Effective mass along ∇x from the ground state's density, in a body-centred tetragonal lattice with space group I4mm

In the infinite continuum, H = −∇² + (∇²√ρ)/√ρ has ground state √ρ, where

ρ = 1 + 0.25 C₁ − 0.25 C₂
C₁ = cos x cos z + cos y cos z
C₂ = sin 2z

The coordinates are the phases of the reciprocal basis vectors, in which ∇² = ∂x² + ∂y² + 0.75∂z². For small k along ∇x the lowest band is φ|k|². Bound φ = m/m*, which is also a mean-field condensate's superfluid fraction at this density.

Bounds are rounded outwards (lower ones down, upper ones up). Percentages come from the printed numbers.

For periodic u, the state √ρ exp(iκ(x + u)) has energy κ²J, where J = ⟨ρ|∇(x + u)|²⟩ is a mean over the cell. The best u is exact to order κ², so φ = min J. Subdividing the cell proves 0.35 ≤ ρ ≤ 1.65, so φ ≥ 0.35. By Cauchy–Schwarz, any conserved current also gives a lower bound. A uniform one gives φ ≥ 1/⟨1/ρ⟩ ≥ 0.92, and straight streamlines (Leggett) the mean of each line's harmonic mean, φ ≥ 0.98. At fixed x, ρ averages to 1, so no u(x) improves on φ ≤ 1.

Any u has a residual r = ∇·ρ∇(x + u), and correcting it would lower J by exactly ⟨r (−∇·ρ∇)⁻¹ r⟩. Replacing ρ there by its extremes puts the minimum between J − R/0.35 and J − R/1.65, where R = ⟨r (−∇²)⁻¹ r⟩. These seven waves are needed, with −∇²f = tf:

wave | t | mean square
f₁ = sin x cos z | 1.75 | 1/4
f₂ = sin x sin z | 1.75 | 1/4
f₃ = sin x cos y | 2 | 1/4
f₄ = sin 2x | 4 | 1/2
f₅ = sin x cos y cos 2z | 5 | 1/8
f₆ = sin 2x cos 2z | 7 | 1/4
f₇ = sin x sin 3z | 7.75 | 1/4

∇x·∇C₁ = −f₁ and ∇x·∇C₂ = 0. So u = 0 has r = −0.25 f₁ and R = 0.25²×(1/4)/1.75 ≈ 0.008929, giving 0.9744 ≤ φ ≤ 0.9946, which gains nothing from below. Next vary u in f₁.

−∇·(C₁∇f₁) = (1/2) f₃ + (1/2) f₄ + (5/4) f₅ + (7/8) f₆
−∇·(C₂∇f₁) = (1/8) f₂ + (13/8) f₇

With coefficient c₁, J = 1 + 0.125 c₁ + 0.4375 c₁². Near its minimum, u = −0.14 f₁ has J ≈ 0.991075 and
r = −0.005 f₁ − 0.004375 f₂ + 0.0175 f₃ + 0.0175 f₄ + 0.04375 f₅ + 0.030625 f₆ − 0.056875 f₇.
Then R ≈ 0.000269 (its largest parts being 39% from f₇, 18% from f₅ and 14% from f₄), so 0.99030 ≤ φ ≤ 0.99092. The best u has the symmetry of ∇x·∇ρ, and all such waves up to a cutoff give:

symmetrized waves in u | J ≤ | φ ≥ | φ ≤ | width/(1 − φ) | time
2 with t ≤ 1.75 | 0.99107 | 0.99028 | 0.99091 | 6.8% | 0.9 ms
6 with t ≤ 5 | 0.99094 | 0.99049 | 0.99085 | 3.9% | 0.8 ms
14 with t ≤ 7.75 | 0.990776 | 0.990746 | 0.990770 | 0.26% | 0.7 ms
33 with t ≤ 13.75 | 0.990773 | 0.990749 | 0.990768 | 0.21% | 5 ms
75 with t ≤ 23.75 | 0.99076362 | 0.99076267 | 0.99076342 | 0.0081% | 2 ms
167 with t ≤ 43 | 0.99076324 | 0.99076319 | 0.99076323 | 0.00043% | 7 ms

So 1.00932288 ≤ m*/m ≤ 1.00932293. Second order in ρ − 1 gives 1 − 0.008929, which is provably too high, by about 3.3% of 1 − φ. Along ∇z, φ lies in [0.95299, 0.95300], so that direction is heavier.

Changing the modulation gives:

ρ | second order | certified φ
1 + 0.125 C₁ − 0.125 C₂ | 0.99777 | [0.99775, 0.99776]
1 − 0.25 C₂ | 1 | 1
1 + 0.25 C₁ | 0.99107 | [0.99089, 0.99090]